From DQG towards DQG+T1+T2, one inequality at a time: dichloroacetylene (ClCCCl), (8e, 6o)

The model geometry is linear, with these bond lengths in Å: C1–Cl1, C2–Cl2 1.63; C1–C2 1.20. H is the Coulomb Hamiltonian of 8 electrons in the 6 natural orbitals of a ¹Ag CASSCF/cc-pVDZ solution, with 19 inner orbitals (7 ag, 1 b₂g, 1 b₃g, 6 b₁u, 2 b₂u, 2 b₃u) kept full. This finite model is defined by its integrals in double precision, and its lower bounds say nothing about the continuum.

Orbitals (D2h labels; main atomic weights):
1 (b₂g), 2 (b₃g): nonbonding π; Cl 3p 94%
3 (b₂u), 4 (b₃u): π(C1–C2); C 2p 98%
5 (b₂g), 6 (b₃g): π*(C1–C2); C 2p 93%

The determinant Φ with occupations |222200⟩ lies at −994.6408 hartree. E is H's lowest singlet eigenvalue, in millihartree (mEh) from there, and −E will be called the correlation energy. Starting from the DQG lower bound, how much does each short violated inequality of type T1 or T2 buy?

Energy bounds are rounded outwards (lower ones down, upper ones up). The gaps and percentages that follow come from the printed numbers.

⟨H⟩ is linear in the one- and two-electron density matrices (the moments), so its minimum under conditions that every state obeys is a lower bound, here certified in interval arithmetic. The minimizing moments are called the optimum. With annihilators a, occupations n = a†a and their total N, ⟨B†B⟩ ≥ 0 for any linear combination B of monomials aa (D), a†a† (Q) or a†a (G). For aaa (T1) or a†aa (T2), the three-electron terms cancel in ⟨B†B + BB†⟩ ≥ 0. The moments are spin-invariant, and obey the sum rules ⟨X(N − 8)⟩ = ⟨XS_z⟩ = 0 for X = 1 or a†a.

Full CI (33 ¹Ag functions) gives a state Ψ with the leading weights |222200⟩ 0.944, |221111⟩ 0.021, |222020⟩ 0.016, |220202⟩ 0.016, |220022⟩ 0.0014, |112211⟩ 0.00033 and occupations 1.999, 1.999, 1.943, 1.943, 0.057, 0.057. Ψ proves E ≤ −69.186 and is numerically exact, so a lower bound's gap to that is its own slack. DQG gives E ≥ −71.246, a gap of 3.0% of the correlation energy, and DQG+T1+T2 gives E ≥ −69.730 (0.79%, in 0.2 s). Each step below finds a few monomials that expose a violation in the last optimum, imposes the condition on all their combinations (a small block of its matrix), and minimizes again. Progress is given as a share of the way from DQG to DQG+T1+T2. Moments are uncertified, and those of the DQG optimum include the occupations 1.999, 1.999, 1.939, 1.939, 0.062, 0.062.

Step 1. The optimum violates T2 on orbitals 3, 4 [π(C1–C2)] and 5, 6 [π*(C1–C2)]. Take B₁ = a†₅↓a₆↑a₄↑ and B₂ = a†₄↓a₄↑a₃↑ (braces are anticommutators).
rounded mean of | Ψ | DQG
{B₁†, B₁} = n₄↑(1−n₅↓)n₆↑ + (1−n₄↑)n₅↓(1−n₆↑) = n₅↓ − n₄↑n₅↓ + n₄↑n₆↑ − n₅↓n₆↑ | 0.0321 | 0.0357
{B₂†, B₂} = n₃↑n₄↑(1−n₄↓) + (1−n₃↑)(1−n₄↑)n₄↓ | 0.0063 | 0.0060
{B₁†, B₂} = −[n₄↑ + (1−n₄↑)]a†₄↓a†₆↑a₅↓a₃↑ = −a†₄↓a†₆↑a₅↓a₃↑ | 0.0142 | 0.0155
In the last column the cross term's size exceeds the Cauchy–Schwarz limit √(0.0357×0.0060) = 0.0146. For B = B₁ − 2B₂, ⟨B†B + BB†⟩ = 0.0357 + 4×0.0060 − 4×0.0155 = −0.0023, against 0.0005 in Ψ. Then E ≥ −71.022, up by 0.224, and 15% of the way.

Step 2. The optimum violates T2 on orbitals 3, 4 [π(C1–C2)] and 5, 6 [π*(C1–C2)]. Take B₁ = a†₆↓a₆↑a₅↑ and B₂ = a†₄↓a₆↑a₃↑.
rounded mean of | Ψ | after step 1
{B₁†, B₁} = n₅↑n₆↑(1−n₆↓) + (1−n₅↑)(1−n₆↑)n₆↓ = n₆↓ + n₅↑n₆↑ − n₅↑n₆↓ − n₆↑n₆↓ | 0.0065 | 0.0070
{B₂†, B₂} = n₃↑(1−n₄↓)n₆↑ + (1−n₃↑)n₄↓(1−n₆↑) | 0.0006 | −0.0002
{B₁†, B₂} = [n₆↑ + (1−n₆↑)]a†₄↓a†₅↑a₆↓a₃↑ = a†₄↓a†₅↑a₆↓a₃↑ | 0.0019 | 0.0022
The last column's −0.0002 for B₂ is already impossible, and the cross term makes it worse. For B = B₁ − 2B₂, ⟨B†B + BB†⟩ = 0.0070 − 4×0.0002 − 4×0.0022 = −0.0026, against 0.0013 in Ψ. Then E ≥ −70.901, up by 0.121, and 23% of the way.

Step 3. The optimum violates T2 on orbitals 3, 4 [π(C1–C2)] and 5 [π*(C1–C2)]. Take B₁ = a†₃↓a₄↑a₃↑ and B₂ = a†₅↓a₅↑a₄↑.
rounded mean of | Ψ | after step 2
{B₁†, B₁} = n₃↑(1−n₃↓)n₄↑ + (1−n₃↑)n₃↓(1−n₄↑) = n₃↓ − n₃↑n₃↓ + n₃↑n₄↑ − n₃↓n₄↑ | 0.0063 | 0.0069
{B₂†, B₂} = n₄↑n₅↑(1−n₅↓) + (1−n₄↑)(1−n₅↑)n₅↓ | 0.0016 | 0.0012
{B₁†, B₂} = −[n₄↑ + (1−n₄↑)]a†₃↑a†₅↓a₅↑a₃↓ = −a†₃↑a†₅↓a₅↑a₃↓ | −0.0030 | −0.0035
In the last column the cross term's size exceeds the Cauchy–Schwarz limit √(0.0069×0.0012) = 0.0029. For B = B₁ + 2B₂, ⟨B†B + BB†⟩ = 0.0069 + 4×0.0012 − 4×0.0035 = −0.0023, against 0.0007 in Ψ. Then E ≥ −70.868, up by 0.033, and 25% of the way.

Step 4. The optimum violates T2 on orbitals 3, 4 [π(C1–C2)] and 5, 6 [π*(C1–C2)]. Take B₁ = a†₃↓a₆↑a₄↑ and B₂ = a†₃↓a₅↑a₃↑.
rounded mean of | Ψ | after step 3
{B₁†, B₁} = (1−n₃↓)n₄↑n₆↑ + n₃↓(1−n₄↑)(1−n₆↑) = n₃↓ − n₃↓n₄↑ − n₃↓n₆↑ + n₄↑n₆↑ | 0.03189 | 0.03377
{B₂†, B₂} = n₃↑(1−n₃↓)n₅↑ + (1−n₃↑)n₃↓(1−n₅↑) | 0.01366 | 0.01503
{B₁†, B₂} = [(1−n₃↓) + n₃↓]a†₄↑a†₆↑a₅↑a₃↑ = a†₄↑a†₆↑a₅↑a₃↑ | −0.02086 | −0.02280
In the last column the cross term's size exceeds the Cauchy–Schwarz limit √(0.03377×0.01503) = 0.02253. For B = 2B₁ + 3B₂, ⟨B†B + BB†⟩ = 4×0.03377 + 9×0.01503 − 12×0.02280 = −0.00325, against 0.00018 in Ψ. Then E ≥ −70.850, up by 0.018, and 26% of the way.

Step 5. The optimum violates T2 on orbitals 4 [π(C1–C2)] and 5, 6 [π*(C1–C2)]. Take B₁ = a†₆↓a₆↑a₅↑ and B₂ = a†₄↓a₅↑a₄↑.
rounded mean of | Ψ | after step 4
{B₁†, B₁} = n₅↑n₆↑(1−n₆↓) + (1−n₅↑)(1−n₆↑)n₆↓ = n₆↓ + n₅↑n₆↑ − n₅↑n₆↓ − n₆↑n₆↓ | 0.00646 | 0.00722
{B₂†, B₂} = n₄↑(1−n₄↓)n₅↑ + (1−n₄↑)n₄↓(1−n₅↑) | 0.00141 | 0.00129
{B₁†, B₂} = −[n₅↑ + (1−n₅↑)]a†₄↓a†₆↑a₆↓a₄↑ = −a†₄↓a†₆↑a₆↓a₄↑ | −0.00297 | −0.00346
In the last column the cross term's size exceeds the Cauchy–Schwarz limit √(0.00722×0.00129) = 0.00305. For B = B₁ + 2B₂, ⟨B†B + BB†⟩ = 0.00722 + 4×0.00129 − 4×0.00346 = −0.00146, against 0.00022 in Ψ. Then E ≥ −70.822, up by 0.028, and 28% of the way.

Step 6. The optimum violates T2 on orbitals 3 [π(C1–C2)] and 5, 6 [π*(C1–C2)]. Take B₁ = a†₅↓a₆↑a₅↑ and B₂ = a†₃↓a₆↑a₃↑.
rounded mean of | Ψ | after step 5
{B₁†, B₁} = n₅↑(1−n₅↓)n₆↑ + (1−n₅↑)n₅↓(1−n₆↑) = n₅↓ − n₅↑n₅↓ + n₅↑n₆↑ − n₅↓n₆↑ | 0.00646 | 0.00740
{B₂†, B₂} = n₃↑(1−n₃↓)n₆↑ + (1−n₃↑)n₃↓(1−n₆↑) | 0.00141 | 0.00127
{B₁†, B₂} = [n₆↑ + (1−n₆↑)]a†₃↓a†₅↑a₅↓a₃↑ = a†₃↓a†₅↑a₅↓a₃↑ | 0.00297 | 0.00327
In the last column the cross term's size exceeds the Cauchy–Schwarz limit √(0.00740×0.00127) = 0.00307. For B = B₁ − 2B₂, ⟨B†B + BB†⟩ = 0.00740 + 4×0.00127 − 4×0.00327 = −0.00060, against 0.00022 in Ψ. Then E ≥ −70.816, up by 0.006, and 28% of the way.

Step 7. The optimum violates T2 on orbitals 3, 4 [π(C1–C2)] and 5, 6 [π*(C1–C2)]. Take B₁ = a†₄↓a₆↑a₄↑ and B₂ = a†₃↓a₅↑a₄↑.
rounded mean of | Ψ | after step 6
{B₁†, B₁} = n₄↑(1−n₄↓)n₆↑ + (1−n₄↑)n₄↓(1−n₆↑) = n₄↓ − n₄↑n₄↓ + n₄↑n₆↑ − n₄↓n₆↑ | 0.01366 | 0.01511
{B₂†, B₂} = (1−n₃↓)n₄↑n₅↑ + n₃↓(1−n₄↑)(1−n₅↑) | 0.00060 | 0.00055
{B₁†, B₂} = −[n₄↑ + (1−n₄↑)]a†₃↓a†₆↑a₅↑a₄↓ = −a†₃↓a†₆↑a₅↑a₄↓ | 0.00284 | 0.00302
In the last column the cross term's size exceeds the Cauchy–Schwarz limit √(0.01511×0.00055) = 0.00288. For B = B₁ − 5B₂, ⟨B†B + BB†⟩ = 0.01511 + 25×0.00055 − 10×0.00302 = −0.00134, against 0.00026 in Ψ. Then E ≥ −70.812, up by 0.004, and 29% of the way.

Step 8. The optimum violates T2 on orbitals 1, 2 [nonbonding π], 3, 4 [π(C1–C2)] and 5, 6 [π*(C1–C2)]. Take B₁ = a†₃↓a₆↑a₄↑, B₂ = a†₆↓a₆↑a₅↑ and B₃ = a†₂↓a₆↑a₁↑.
rounded mean of | Ψ | after step 7
{B₁†, B₁} = (1−n₃↓)n₄↑n₆↑ + n₃↓(1−n₄↑)(1−n₆↑) = n₃↓ − n₃↓n₄↑ − n₃↓n₆↑ + n₄↑n₆↑ | 0.03189 | 0.03375
{B₂†, B₂} = n₅↑n₆↑(1−n₆↓) + (1−n₅↑)(1−n₆↑)n₆↓ | 0.00646 | 0.00747
{B₃†, B₃} = n₁↑(1−n₂↓)n₆↑ + (1−n₁↑)n₂↓(1−n₆↑) | 0.00027 | 0.00036
{B₁†, B₂} = [n₆↑ + (1−n₆↑)]a†₄↑a†₆↓a₅↑a₃↓ = a†₄↑a†₆↓a₅↑a₃↓ | −0.01418 | −0.01589
{B₁†, B₃} = [n₆↑ + (1−n₆↑)]a†₂↓a†₄↑a₃↓a₁↑ = a†₂↓a†₄↑a₃↓a₁↑ | 0.00001 | −0.00002
{B₂†, B₃} = [n₆↑ + (1−n₆↑)]a†₂↓a†₅↑a₆↓a₁↑ = a†₂↓a†₅↑a₆↓a₁↑ | 0.00020 | 0.00022
For B = B₁ + 2B₂ − B₃, the last column gives ⟨B†B + BB†⟩ = 0.03375 + 4×0.00747 + 0.00036 − 4×0.01589 + 2×0.00002 − 4×0.00022 = −0.00041, against 0.00046 in Ψ. Then E ≥ −70.789, up by 0.023, and 30% of the way.

Some later steps, taken in the same way:
step | type | the block's lowest eigenvalue | E ≥ | of the way | gap over −E
10 | T2 | −0.000071 | −70.770 | 31% | 2.3%
15 | T2 | −0.000085 | −70.763 | 32% | 2.3%
20 | T2 | −0.000012 | −70.752 | 33% | 2.3%
30 | T2 | −0.000007 | −70.738 | 34% | 2.2%
40 | T2 | −0.000002 | −70.736 | 34% | 2.2%

At step 10, withdrawing the block of step 1, 2, 3, 4, 5, 6, 7 or 8 would cost under 0.001, 0.014, under 0.001, under 0.001, under 0.001, 0.011, 0.022 or 0.019 mEh. After step 40, the whole matrices still have an eigenvalue of −0.00010 in T1 and −0.0017 in T2.